Intermediate Hamiltonians for an exponential wall in two dimensions

In the continuum in two dimensions, H = −∇² + V(r) (ħ = 1, mass ½), with V(r) = 4e^r. Bound the lowest level E with m = 0 and with |m| = 1, by splitting off a solvable harmonic Hamiltonian H₀ and projecting the rest on N functions. Errors, in brackets, are relative to the kinetic energy.

Bounds are rounded outwards (lower ones down, upper ones up). Errors come from the printed numbers.

Write H = H₀ + W with W > 0. By Cauchy–Schwarz, W ≥ Σ|i⟩(B⁻¹)ᵢⱼ⟨j| for any N functions, where Bᵢⱼ = ⟨i|1/W|j⟩. Bazley takes H₀'s lowest eigenstates, so the levels are bounded below by those of an N×N matrix, but capped at the first level of H₀ that is left out. Ritz's upper bound uses ⟨i|W|j⟩ in place of B⁻¹. Integrals and eigenvalues are enclosed in interval arithmetic, and errors are measured from the middle of a validated node count's interval. The tables give that matrix's lowest eigenvalue, the cap, and the resulting bounds.

For m = 0, 9.830671 < E < 9.830672, with a kinetic energy near 2.45, and the next level is between 19.39910 and 19.39911, with a kinetic energy near 7.30. The base potential 4 + 4r² leaves W = −4 − 4r² + 4e^r. H₀'s levels begin 8, 16 and 24, and its first two reduced radial functions are √r e^(−r²) and (1 − 2r²)√r e^(−r²). In the first, ⟨1/W⟩ ≈ 0.742478, whose inverse 1.34684 replaces ⟨W⟩ ≈ 1.92803. For N = 2, with normalized functions, B ≈ [[0.742478, 0.333044], [0.333044, 0.541863]] and B⁻¹ ≈ [[1.85950, −1.14290], [−1.14290, 2.54794]].
N | matrix's lowest | cap | lower | Ritz | lower, next level
1 | 9.347 | 16 | 9.34 (20%) | 9.929 (4.0%) | 16.00 (47%)
2 | 9.712 | 24 | 9.71 (4.9%) | 9.8358 (0.21%) | 18.69 (9.7%)
3 | 9.76796 | 32 | 9.767 (2.6%) | 9.8324 (0.071%) | 19.27 (1.8%)
4 | 9.7923 | 40 | 9.792 (1.6%) | 9.83145 (0.032%) | 19.340 (0.81%)
6 | 9.8126 | 56 | 9.812 (0.76%) | 9.83088 (0.0085%) | 19.371 (0.39%)

Lowering the base to 4r² − 8 makes W more nearly constant, but lowers the caps. In its lowest state, ⟨1/W⟩ ≈ 0.0721275, whose inverse 13.8643 replaces ⟨W⟩ ≈ 13.92803. For N = 2, with normalized functions, B ≈ [[0.07212747, 0.004500198], [0.004500198, 0.06491626]] and B⁻¹ ≈ [[13.92457, −0.9652947], [−0.9652947, 15.47138]].
N | matrix's lowest | cap | lower | Ritz | lower, next level
1 | 9.8643 | 4 | 4.00 (238%) | 9.929 (4.0%) | 4.0 (211%)
2 | 9.82795 | 12 | 9.8279 (0.11%) | 9.8358 (0.21%) | 12.00 (101%)
3 | 9.82849 | 20 | 9.8284 (0.093%) | 9.8324 (0.071%) | 19.3967 (0.033%)
4 | 9.82916 | 28 | 9.8291 (0.064%) | 9.83145 (0.032%) | 19.3970 (0.029%)
6 | 9.829976 | 44 | 9.82997 (0.029%) | 9.83088 (0.0085%) | 19.3978 (0.018%)
The cap sets the lower bound on E at N = 1.
The lowered base gives the better lower bound on E at N = 2, 3, 4 and 6.

For |m| = 1, 14.7233248 < E < 14.7233249, with a kinetic energy near 4.78, and the next level is between 24.364994 and 24.364995, with a kinetic energy near 10.0. With the base 4 + 4r², H₀'s levels begin 12, 20 and 28, and its first two reduced radial functions are r^(3/2) e^(−r²) and (1 − r²)r^(3/2) e^(−r²). In the first, ⟨1/W⟩ ≈ 0.409434, whose inverse 2.44240 replaces ⟨W⟩ ≈ 2.88306. For N = 2, with normalized functions, B ≈ [[0.4094341, 0.1418563], [0.1418563, 0.3278409]] and B⁻¹ ≈ [[2.87313, −1.24320], [−1.24320, 3.58819]].
N | matrix's lowest | cap | lower | Ritz | lower, next level
1 | 14.442 | 20 | 14.44 (5.9%) | 14.89 (3.5%) | 20.00 (44%)
2 | 14.6993 | 28 | 14.699 (0.51%) | 14.7259 (0.054%) | 23.76 (6.0%)
3 | 14.7125 | 36 | 14.712 (0.24%) | 14.72385 (0.011%) | 24.303 (0.62%)
4 | 14.71675 | 44 | 14.7167 (0.14%) | 14.72364 (0.0066%) | 24.349 (0.16%)
6 | 14.72116 | 60 | 14.7211 (0.047%) | 14.723389 (0.0013%) | 24.3572 (0.078%)

Lowering the base to 4r² − 8 makes W more nearly constant, but lowers the caps. In its lowest state, ⟨1/W⟩ ≈ 0.0676273, whose inverse 14.7869 replaces ⟨W⟩ ≈ 14.8831. For N = 2, with normalized functions, B ≈ [[0.067627271, 0.0050990916], [0.0050990916, 0.060904197]] and B⁻¹ ≈ [[14.880873, −1.2458736], [−1.2458736, 16.523538]].
N | matrix's lowest | cap | lower | Ritz | lower, next level
1 | 14.7869 | 8 | 8.00 (141%) | 14.89 (3.5%) | 8.0 (164%)
2 | 14.722502 | 16 | 14.72250 (0.017%) | 14.7259 (0.054%) | 16.00 (84%)
3 | 14.722663 | 24 | 14.72266 (0.014%) | 14.72385 (0.011%) | 24.00 (3.6%)
4 | 14.722825 | 32 | 14.72282 (0.011%) | 14.72364 (0.0066%) | 24.36411 (0.0088%)
6 | 14.723150 | 48 | 14.72315 (0.0037%) | 14.723389 (0.0013%) | 24.36434 (0.0065%)
The cap sets the lower bound on E at N = 1.
The lowered base gives the better lower bound on E at N = 2, 3, 4 and 6.